Three proposed lower bounds for three attracting masses, 1, 3 and 5

In the 3D continuum (ħ = 1), three particles with masses 1, 3 and 5 have
H = p₁²/2 + p₂²/6 + p₃²/10 − 1/r₁₂ − 2/r₁₃ − 5/r₂₃.
E is the bottom of the spectrum at zero total momentum.
Test these claims.
(a) Give the pairs 4/9, 2/3 and 8/9 of their own relative kinetic energy, which divides their ground states by those numbers: E ≥ −(3/8)/(4/9) − (5/3)/(2/3) − (375/16)/(8/9).
(b) E is concave in the inverse masses and couplings, so they may be replaced by their means, 23/45 and 8/3. Hall and Post's bound then gives E ≥ −(9/8)·(8/3)²/(23/45).
(c) With reduced masses 3/4, 5/6 and 15/8, no pair can lie below its own ground state, so E ≥ −3/8 − 5/3 − 375/16.

Final and intermediate bounds are rounded outwards (lower ones down, upper ones up) unless marked otherwise, with their coefficients rounded in the safe direction. Gaps come from the printed bounds.

1. A trial state. Any state's mean energy bounds E from above. Put r₁₂ = x + y, r₁₃ = x + z, r₂₃ = y + z, with volume r₁₂r₁₃r₂₃ dx dy dz. For the weight exp(−αx − βy − γz), let Π = αβγ. In units of 1/Π³, the overlap (the integral of 1) is 2(α + β + γ)(αβ + αγ + βγ) − 4Π, and the integral of 1/r₁₂ is 2α²β² + (α + β + γ)Π. By parts, ψ = e^(−F) has ⟨p²⟩ = ⟨∇²F⟩/2. Take ψ = exp(−r₁₂/2 − r₁₃/2 − 7r₂₃/2).
ψ² has (α, β, γ) = (2, 8, 8), Π = 128 and overlap 2·18·96 − 4·128 = 2944. 1/r₁₂ gives 2·16² + 2304 = 2816, 1/r₁₃ gives 2·16² + 2304 = 2816 and 1/r₂₃ gives 2·64² + 2304 = 10496.
Then p₁² gives (1/2)·2816 + (1/2)·2816 = 2816, p₂² gives (1/2)·2816 + (7/2)·10496 = 38144 and p₃² gives (1/2)·2816 + (7/2)·10496 = 38144. The kinetic energy is (1/2)·2816 + (1/6)·38144 + 0.1·38144 = 173696/15 and the net attraction is 2816 + 2·2816 + 5·10496 = 60928.
Multiplying the exponents by λ gives ⟨H⟩ ≤ 3.9334λ² − 20.695λ. At λ ≈ 2.631, E ≤ −20.695²/(4·3.9334) ≤ −27.22.

2. A bound that holds. Each of these momenta is conjugate to its pair's separation, and is squared using p₁ + p₂ + p₃ = 0:
k₁₂ = 0.95p₁ − p₂/20, k₁₂² = 0.95p₁² + p₂²/20 − 0.0475p₃²
k₁₃ = p₁, k₁₃² = p₁²
k₂₃ = 0.59p₂ − 0.41p₃, k₂₃² = −0.2419p₁² + 0.59p₂² + 0.41p₃²
The kinetic energy is at least 0.194k₁₂² + 0.38k₁₃² + 0.266k₂₃², term by term:
p₁²: 0.95·0.194 + 0.38 − 0.2419·0.266 ≤ 1/2
p₂²: 0.05·0.194 + 0.59·0.266 ≤ 1/6
p₃²: −0.0475·0.194 + 0.41·0.266 ≤ 0.1
As ak² − g/r ≥ −g²/(4a), E ≥ −(1/0.194 + 4/0.38 + 25/0.266)/4 ≥ −27.42.

3. The claims.
(a) comes to −29.72 (rounded down), and is sound. At zero total momentum the pairs' kinetic energies add up to the total with the weights (mᵢ + mⱼ)/9, which are 4/9, 2/3 and 8/9.
(b) comes to −15.66 (rounded down), and is false: the trial state lies at least 11.56 below it. Concavity runs the other way: the symmetric system is the mean of the six relabellings of this one, so its energy is at least E.
(c) comes to −25.48 (rounded down), and is false: the trial state lies at least 1.74 below it. At zero total momentum the pairs' kinetic energies add up to the total only with the weights (mᵢ + mⱼ)/9, which are 4/9, 2/3 and 8/9.

Result: −27.42 ≤ E ≤ −27.22. Relative to the trial state's total binding, 27.22, the gaps are 0.73% (shared kinetic energy) and 9.2% (claim (a)).